Is there a complete gap above band 1 of a centred rectangular lattice with plane group c2mm?

An atom in the infinite continuum has H = −∇² + V with

V = 4 cos x cos y − 1.5 cos 2x.

The coordinates are the phases bᵢ·r of the conventional cell's reciprocal basis, so ∇² = ∂x² + 0.5∂y², with energies in units of ħ²b₁²/2m. Reciprocal vectors G = (h, j) have integer entries with h + j even, and |G|² = h² + 0.5j². Bound Δ = min E₂(k) − max E₁(k), over the whole Brillouin zone of the primitive cell.

Bounds are rounded outwards (lower ones down, upper ones up), and squared distances are rounded up. Percentages and bounds on Δ come from the printed numbers, unless marked “before rounding” or “by slope”.

Term by term, V ≥ v = −(4×1 + 1.5×1) = −5.5. Treated as separate oscillators (uncertified), the wells give Δ ≈ 2.0.

well at (in units of π) | per primitive cell | V | curvatures κ | quanta √(2κ) | lowest level
(0, 1) | 1 | −5.50 | 2.00, 10.0 | 2.00, 4.47 | −2.27

Symmetry and time reversal leave 1/4 of the zone, a quadrilateral with corners Γ = (0, 0), (0, 1), (3/4, 0) and (1/4, 1), where |k|² ≤ 9/16. Plane waves up to a cutoff give upper bounds. On the rest H(k) ≥ d(G) = (|G| − |k|max)² − 5.5. If every d exceeds −0.7, subtracting Σ V|G⟩⟨G|V/(d + 0.7) over them (Schur) gives a lower matrix, whose levels below −0.7 are lower bounds at every k. Where a coarse search puts the edges, the two matrices give:

G² up to | waves | least d | E₁ at (0, 1) | E₂ at (0, 1)
4 | 9 | (√5.5 − 0.750)² − 5.5 ≈ −3.0 | ≤ −2.12, no lower bound | ≤ −0.14, no lower bound
9.5 | 23 | (√12 − 0.750)² − 5.5 ≈ 1.9 | [−2.608, −2.519] | [−1.04, −0.83]
22 | 51 | (√24 − 0.750)² − 5.5 ≈ 11.7 | [−2.54376, −2.54279] | [−0.8922, −0.8909]
44 | 99 | (√48 − 0.750)² − 5.5 ≈ 32.7 | [−2.54330, −2.54328] | [−0.89165, −0.89164]

With 99 waves, the symmetry points and corners show that Δ ≤ −0.89 + 2.55 = 1.66:

k | levels for V = 0 | E₁ | E₂
Γ | 0, 3/2 (×4) | [−2.56, −2.55] | [−0.78, −0.77]
(1/2, 1/2) | 3/8 (×2) | [−2.56, −2.55] | [−0.84, −0.83]
(0, 1) | 1/2 (×2) | [−2.55, −2.54] | [−0.90, −0.89]
(3/4, 0) | 9/16 (×3) | [−2.55, −2.54] | [−0.88, −0.87]

In between, use that H(k) − |k|² is affine in k. Cut the domain into six cells and freeze the lowest state of each centre. Its energy is at least E₁ and convex in k, so the corners prove E₁ ≤ −2.41:

corners | top Ritz value there
Γ, (0, 1), (1/8, 1/2) | −2.43, −2.41, −2.54
Γ, (3/8, 0), (1/2, 1/2) | −2.46, −2.53, −2.44
Γ, (1/2, 1/2), (1/8, 1/2) | −2.46, −2.44, −2.53
(1/8, 1/2), (0, 1), (1/4, 1) | −2.49, −2.51, −2.51
(1/8, 1/2), (1/2, 1/2), (1/4, 1) | −2.50, −2.49, −2.48
(3/8, 0), (3/4, 0), (1/2, 1/2) | −2.51, −2.48, −2.49

For E₂, cut the domain afresh, and in each cell add to the lower matrix a large multiple of the projector on the centre's lowest state. That has rank one, so the least eigenvalue μ is still at most E₂. For any point c, μ − |k − c|² is concave in k, so its least value at the corners bounds the whole cell. With rounded entries this gives E₂ ≥ −1.00:

corners | μ there | c | squared distance to c | least difference
Γ, (0, 1/2), (1/8, 1/2) | −0.83, −0.86, −0.86 | (0.06, 0.31) | 0.06, 0.03, 0.03 | −0.89
Γ, (1/2, 1/2), (1/8, 1/2) | −0.83, −0.86, −0.86 | (0.27, 0.27) | 0.11, 0.08, 0.05 | −0.94
Γ, (3/4, 0), (1/2, 1/2) | −0.80, −0.89, −0.90 | (0.44, 0.08) | 0.20, 0.10, 0.10 | −1.00
(0, 1/2), (0, 1), (1/8, 1/2) | −0.86, −0.95, −0.86 | (0.02, 0.91) | 0.09, 0.01, 0.10 | −0.96
(1/8, 1/2), (0, 1), (1/4, 1) | −0.90, −0.91, −0.90 | (0.1, 0.79) | 0.05, 0.04, 0.05 | −0.95
(1/8, 1/2), (1/2, 1/2), (1/4, 1) | −0.86, −0.85, −0.94 | (0.3, 0.85) | 0.10, 0.11, 0.02 | −0.96

Conversely, E₁ ≥ −2.5432903 at (0, 1) and E₂ ≤ −0.8916455 there too, so Δ ≤ 1.6516448. The slack is the distance to that, as a share of its size. Now bisect the worst cell repeatedly, each half keeping its parent's bound if that is better. Here the corner values and distances aren't rounded. For comparison, the last column uses only that √(E + 5.5) has slope at most 1 in k, with at least as many cells.

cells | max E₁ ≤ | min E₂ ≥ | Δ ≥ | slack | time | Δ ≥, by slope
2 + 2 | −2.31 | −1.20 | 1.11 | 33% | 18 ms | −2.03
6 + 6 | −2.41 | −0.99 | 1.42 | 14% | 64 ms | −1.05
24 + 24 | −2.519 | −0.896 | 1.623 | 1.7% | 0.2 s | 0.37
100 + 100 | −2.5411 | −0.8917 | 1.6494 | 0.14% | 1.0 s | 1.08
400 + 100 | −2.5432882 | −0.8916458 | 1.6516424 | 0.00015% | 2.0 s | 1.38

So 1.6516424 ≤ Δ ≤ 1.6516448, and the gap is complete. Before rounding, the cutoff's uncertainty in the two levels behind the upper bound makes up 28% of this interval. Discarding the cells whose bounds rule them out puts the maximum within 0.11 of (0, 1) and the minimum within 0.003 of (0, 1), up to symmetry. The oscillator estimate is about 1.2 times the gap.

The same proof at other depths gives:

V scaled by | max E₁ | min E₂ | Δ
0.25 | [0.05, 0.06] | [0.42, 0.43] | [0.36, 0.38]
0.5 | [−0.72, −0.71] | [0.16, 0.17] | [0.87, 0.89]
0.75 | [−1.60, −1.59] | [−0.29, −0.28] | [1.30, 1.32]
1 | [−2.5432903, −2.5432882] | [−0.8916458, −0.8916455] | [1.6516424, 1.6516448]